Two qubits with ZZ coupling, and two modes with anisotropic and bond coupling

With Pauli matrices X, Y, Z and untruncated oscillators a and b, in units of a's quantum,
H = −0.25Z₁Z₂ + a†a + 0.5b†b + [(0.4(X₁ + X₂) − 0.2i(Y₁ + Y₂))a† + h.c.] + 0.5Z₁Z₂(b + b†).
Bound the ground energy E from below, by sums of squares and by constraints on the ground state's moments.

Bounds are rounded outwards (lower ones down, upper ones up). Gaps and percentages come from the printed numbers, unless stated otherwise.

H is real and commutes with Z₁Z₂(−1)^(a†a) and the relabelling (2 → 1, 1 → 2). A Ritz state with up to 12 quanta gives E ≤ −1.06499, which is S ≈ 0.815 below the uncoupled level at −0.250. Dropping the squares A†A with A = 0.4(X₁ + X₂) − 0.2i(Y₁ + Y₂) + a and 0.5A†A with A = Z₁Z₂ + b leaves −0.9 − 0.16(Z₁ + Z₂) − 0.32X₁X₂ − 0.08Y₁Y₂ − 0.25Z₁Z₂, so E ≥ −1.5500, a gap of 0.60 S.

Any other squares A†A may be dropped too, if what remains acts on the qubits alone. Letting A combine a, a†, b, b† and qubit operators of the same symmetry gives −1.3700, closing 37% of that gap. Further terms in A, the best pair first, with the runners-up in brackets:
Y₁Y₂a and Y₁Y₂a†: −1.3567, 40% closed (in their place, the pair with Z₁Z₂a would reach about −1.3579 and that with X₁X₂a −1.3684).
(X₁Z₂a + Z₁X₂a) and (X₁Z₂a† + Z₁X₂a†): −1.2963, 52% closed (in their place, the pair with (i(Y₁a + Y₂a)) would reach about −1.3443 and that with X₁X₂a −1.3564).
X₁X₂b and X₁X₂b†: −1.2779, 56% closed (in their place, the pair with Y₁Y₂b would reach about −1.2865 and that with (i(Y₁a + Y₂a)) −1.2872).
(X₁b + X₂b) and (X₁b† + X₂b†): −1.0957, 94% closed (in their place, the pair with (i(Y₁Z₂b + Z₁Y₂b)) would reach about −1.0957 and that with (i(Y₁a + Y₂a)) −1.2687).
(i(Y₁Z₂b + Z₁Y₂b)) and (i(Y₁Z₂b† + Z₁Y₂b†)): −1.0920, 94% closed (in their place, the pair with Y₁Y₂b would reach about −1.0938 and that with Z₁Z₂b −1.0938).

Pruned and rounded, such a certificate is H = R + Σ Qᵢⱼvᵢ†vⱼ, with Q positive semidefinite and given by its lower triangle:
v = (X₁ + X₂, i(Y₁Z₂ + Z₁Y₂), a, a†, Y₁Y₂a, Y₁Y₂a†),
Q = [0.063; 0.063, 0.063; 0.102, 0.102, 0.23; 0.019, 0.019, 0, 0.021; −0.102, −0.102, −0.229, 0, 0.23; −0.019, −0.019, 0, −0.02, 0, 0.021].
v = (i(X₁Y₂ + Y₁X₂), Z₁Z₂, b, b†, X₁Z₂a + Z₁X₂a, X₁Z₂a† + Z₁X₂a†),
Q = [0.112; 0.134, 0.542; 0.035, 0.468, 0.488; 0.035, 0.032, 0, 0.012; 0.162, 0.15, 0, 0.052, 0.243; −0.004, −0.05, −0.052, 0, 0, 0.006].
Expanding reproduces H's terms with oscillators, here up to adjoints and relabelling:
X₁a: 0.102 + 0.019 + 0.102 + 0.019 + 0.162 − 0.004 = 0.4
iY₁a: 0.15 + 0.05 = 0.2
Z₁Z₂b: 0.468 + 0.032 = 0.5
a†a: 0.23 + 0.021 + 0.23 + 0.021 + 2·0.243 + 2·0.006 = 1
b†b: 0.488 + 0.012 = 0.5
iY₁Z₂a: −0.102 + 0.019 − 0.102 + 0.019 + 0.162 + 0.004 = 0
iX₁Y₂b: −0.035 + 0.035 = 0
Y₁Y₂a†a: −2·0.229 − 2·0.02 + 2·0.243 + 2·0.006 = 0
X₁Z₂ab: −0.052 + 0.052 = 0
What remains is R = −1.084 − 0.252X₁X₂ − 0.224Y₁Y₂ − 0.222Z₁Z₂, whose lowest eigenvalue gives E ≥ −1.338. This short version closes 44% of the first gap.

Allowing every A that is linear in the oscillators is the same as minimizing ⟨H⟩ over moments of degree 2 with all ⟨A†A⟩ ≥ 0, and gives −1.0705. An eigenstate also has ⟨[H, O]⟩ = 0, which that optimum violates. Of the most violated cases, these four gain most, with shares from unrounded bounds:
[H, Z₁Z₂b] = −0.5 − 0.5Z₁Z₂b − 0.4(X₁Z₂ab − X₁Z₂a†b + Z₁X₂ab − Z₁X₂a†b) − 0.8i(Y₁Z₂ab + Y₁Z₂a†b + Z₁Y₂ab + Z₁Y₂a†b) has the mean 0.027. Imposed alone, it closes 7.0% of what is left.
[H, Z₁b] = −0.5Z₂ − 0.5Z₁b − 0.4(X₁ab − X₁a†b) − 0.8i(Y₁ab + Y₁a†b) has the mean 0.017. Imposed alone, it closes 6.9% of what is left.
[H, X₁X₂b] = 0.5Y₁Y₂ − 0.5X₁X₂b + 0.4(X₁Z₂ab − X₁Z₂a†b + Z₁X₂ab − Z₁X₂a†b) has the mean −0.013. Imposed alone, it closes 4.1% of what is left.
[H, X₁a] = −0.4 − 0.2Z₁ − 0.4X₁X₂ + 0.2iX₁Y₂ − X₁a − 0.5iY₁Z₂a + 0.4(Z₁a² − Z₁a†a) + i(Y₁Z₂ab + Y₁Z₂b†a) has the mean 0.018. Imposed alone, it closes 3.4% of what is left.
A ground state has ⟨O†[H, O]⟩ ≥ 0 as well, since O cannot lower its energy. The cases that limit the fourth moments are
O = a²: ⟨0.8(X₁a†²a + X₂a†²a) − 0.4i(Y₁a†²a + Y₂a†²a) + 2a†²a²⟩ ≤ 0.
O = ab: ⟨0.4(X₁a†b†b + X₂a†b†b) − 0.2i(Y₁a†b†b + Y₂a†b†b) + 0.5Z₁Z₂a†b†a + 1.5a†b†ab⟩ ≤ 0.
O = b²: ⟨Z₁Z₂b†²b + b†²b²⟩ ≤ 0.

In the table O runs over the products whose commutator fits the degree, and ⟨Oᵢ†[H, Oⱼ]⟩ is a positive matrix. A row keeps the bound from a subset of its constraints if that came out higher.
constraints | moments | lower bound | gap/S | time
degree 2: squares | 44 | −1.0705 | 0.0068 | 10 ms
and [H, O] | 44 | −1.0688 | 0.0047 | 20 ms
and O†[H, O] | 44 | −1.0688 | 0.0047 | 30 ms
degree 4: squares alone | 189 | −1.0705 | 0.0068 | 0.2 s
and O†[H, O] for O = a², ab, b² | 189 | −1.06533 | 4.2e-4 | 0.2 s
and [H, O] | 189 | −1.06515 | 2.0e-4 | 0.2 s
and O†[H, O] | 189 | −1.06515* | 2.0e-4 | 0.7 s
*Proved, but the solver was too inaccurate to tell whether these constraints give more.
Squares of degree 4 alone gain nothing, as their quartic terms cannot cancel. The solver's residuals are bounded with the ground state's ‖aᵏψ‖ ≤ 1.2ᵏ and ‖bᵏψ‖ ≤ 1, which follow from taking those powers for O. Maximizing ⟨H⟩ under the last row's constraints gives E ≤ −1.06438 with no trial state.

With ⟨H⟩ held below the Ritz bound, the sixth row encloses these moments of the equal mixture of ground states:
moment | first row's optimum (uncertified) | proved
⟨Z₁Z₂⟩ | 0.701 | [0.729, 0.731]
⟨X₁a⟩ | −0.410 | [−0.4023, −0.4013]
⟨iY₁a⟩ | −0.166 | [−0.1679, −0.1673]
⟨Z₁Z₂b⟩ | −0.625 | [−0.618, −0.616]
⟨a²⟩ | 0.262 | [0.2540, 0.2549]
⟨a†a⟩ | 0.241 | [0.2326, 0.2337]
⟨b†b⟩ | 0.555 | [0.555, 0.558]